Bounds on the spin states of a dimer of corner-sharing t₂g ions with six electrons

The cluster has six orbitals and six electrons, with model parameters in eV:
- ions A and B: orbitals xz, yz and xy at ε = 0, with xz raised by 1; U = 2.5, J = 0.5
Each atom has Σ εᵢnᵢ + U Σ nᵢ↑nᵢ↓, plus Kanamori's (U − 5J/2)nᵢnⱼ − 2J Sᵢ·Sⱼ + J(c†ᵢ↑c†ᵢ↓cⱼ↓cⱼ↑ + h.c.) for each pair of its orbitals. The hopping −t Σσ (c†ᵢσ cⱼσ + h.c.) has t = 0.3 for A(xz)–B(xz) and A(yz)–B(yz).

E(S) is this finite model's lowest energy with total spin S, measured from 8 eV, the rounded minimum without hopping. Which spin is lowest, and how much of the Hilbert space does a proof need?

Bounds are rounded outwards (lower ones down, upper ones up, after a tiny safety margin that can shift even round values). Differences and percentages come from the printed numbers, and those marked ≤ are rounded up.

Write n(s) for an atom with n electrons and spin s. The atomic multiplets used below are
- A and B: 1(1/2) at 0; 2(1) at 1 and 2; 2(0) at 2 and 3; 3(3/2) at 4; 3(1/2) at 4.882, 5.5 and 7.118; 4(1) at 9.5 and 10.5; 4(0) at 10.5 and 11.5; 5(1/2) at 17

Sort the states of spin S into classes by the multiplet on each atom, merging classes that differ by a symmetry of the bond pattern. If a state's parts have lengths xₖ, then ⟨H⟩ ≥ Σ fₖxₖ² − 2Σ τₖₗxₖxₗ, where fₖ is class k's atomic energy and τₖₗ, for l < k, is the norm of the hopping between two classes. So this comparison matrix's lowest eigenvalue bounds E(S) from below. H also conserves the parity of the electron count in each of {A(xz), B(xz)}, {A(yz), B(yz)}, A(xy) and B(xy), so each parity sector can have its own matrix, and E(S) is at least the least of their bounds. Numerically a lowest state lies in (even, even, odd, odd) for S = 0 and 3. There the matrix has 10 classes for S = 0 and one class for S = 3.

class | A B | f | τ to earlier rows, S = 0 | τ to earlier rows, S = 3 | x² at the bound, S = 0 | true weight
1 | 3(3/2) 3(3/2) | 0 | – | – | 0.959 | 0.960
2 | 3(1/2) 3(1/2) | 1.764 | – | no such state | 0.0003 | 0.0003
3 | 3(1/2) 3(1/2) | 3 | – | no such state | 0.001 | 0.0006
4 | 4(1) 2(1) | 9.5 + 2 − 8 = 3.5 | 0.490 to 1, 0.116 to 2, 0.346 to 3 | no such state | 0.020 | 0.019
5 | 4(1) 2(1) | 10.5 + 1 − 8 = 3.5 | 0.490 to 1, 0.116 to 2, 0.346 to 3 | no such state | 0.019 | 0.019
6 | 3(1/2) 3(1/2) | 4 | 0.367 to 4, 0.367 to 5 | no such state | 0.0006 | 0.0005
7 | 4(0) 2(0) | 10.5 + 3 − 8 = 5.5 | 0.0671 to 2, 0.600 to 3, 0.212 to 6 | no such state | 0.00003 | <10⁻⁵
8 | 4(0) 2(0) | 11.5 + 2 − 8 = 5.5 | 0.0671 to 2, 0.600 to 3, 0.212 to 6 | no such state | 0.00003 | <10⁻⁵
9 | 3(1/2) 3(1/2) | 6.236 | 0.116 to 4, 0.116 to 5, 0.0671 to 7, 0.0671 to 8 | no such state | 0.00003 | 0.00003
10 | 5(1/2) 1(1/2) | 9 | 0.367 to 4, 0.367 to 5, 0.212 to 7, 0.212 to 8 | no such state | 0.0001 | 0.0001

With their entries unrounded, the matrices' lowest eigenvalues are at least −0.1395 and −0.0001. Next, keep all states below a cut in f. Alone they give an upper bound. Keeping their coupling to the rest, whose own block is replaced by floors from its comparison matrix, gives a lower bound. For S = 0 the cuts keep 1, 21, 117 and 169 of 175 states. The last row is a verified diagonalization, and the others took 0.7 s in all.

method | E(0) | E(1) | E(2) | E(3)
classes by charge alone | ≥ −0.384 | ≥ −0.381 | ≥ −0.137 | ≥ −0.001
classes by multiplet | ≥ −0.141 | ≥ −0.120 | ≥ −0.074 | ≥ −0.001
classes by multiplet and parity | ≥ −0.140 | ≥ −0.119 | ≥ −0.074 | ≥ −0.001
cut at 1 eV | [−0.140, 0.001] | [−0.119, 0.001] | [−0.074, 0.001] | [−0.001, 0.001]
cut at 3 eV | [−0.140, 0.001] | [−0.119, 0.001] | [−0.069, 0.001] | [−0.001, 0.001]
cut at 6 eV | [−0.138, −0.136] | [−0.115, −0.114] | [−0.069, −0.068] | [−0.001, 0.001]
cut at 10 eV | [−0.138, −0.137] | [−0.115, −0.114] | [−0.069, −0.068] | [−0.001, 0.001]
all states | [−0.1377, −0.1376] | [−0.1148, −0.1147] | [−0.0688, −0.0687] | [−0.0001, 0.0001]

For S = 0 the multiplet bound in the sector shown misses the last row's upper end by 0.0019 eV, or 1.4% of |E(0)|, which measures the gain from hopping. Making the true state's couplings between classes all negative changes nothing, so the slack comes from its parts not attaining the norms and floors. The ground state is a singlet, and the triplet is 22.8 to 23.0 meV higher. Given its upper bound, the rows down to classes by multiplet already exclude the other spins shown. Successive intervals from S = 0 are in the ratio 1 : 2.01 : 3.00, where a Heisenberg coupling gives 1 : 2 : 3 and pure double exchange gives equal ones.

With every hopping scaled, the bound by multiplet and parity and a numerical eigenvector give these brackets.

factor | E(0) | E(1) | E(2) | E(3) | width/|E(0)|
0.25 | [−0.00859, −0.00857] | [−0.00716, −0.00714] | [−0.00431, −0.00428] | [−0.00001, 0.00001] | ≤0.24%
0.5 | [−0.03444, −0.03432] | [−0.02884, −0.02860] | [−0.01746, −0.01715] | [−0.00001, 0.00001] | 0.35%
1.5 | [−0.3197, −0.3101] | [−0.282, −0.259] | [−0.178, −0.154] | [−0.00001, 0.00001] | 3.1%
2 | [−0.581, −0.550] | [−0.540, −0.465] | [−0.343, −0.274] | [−0.00001, 0.00001] | 5.6%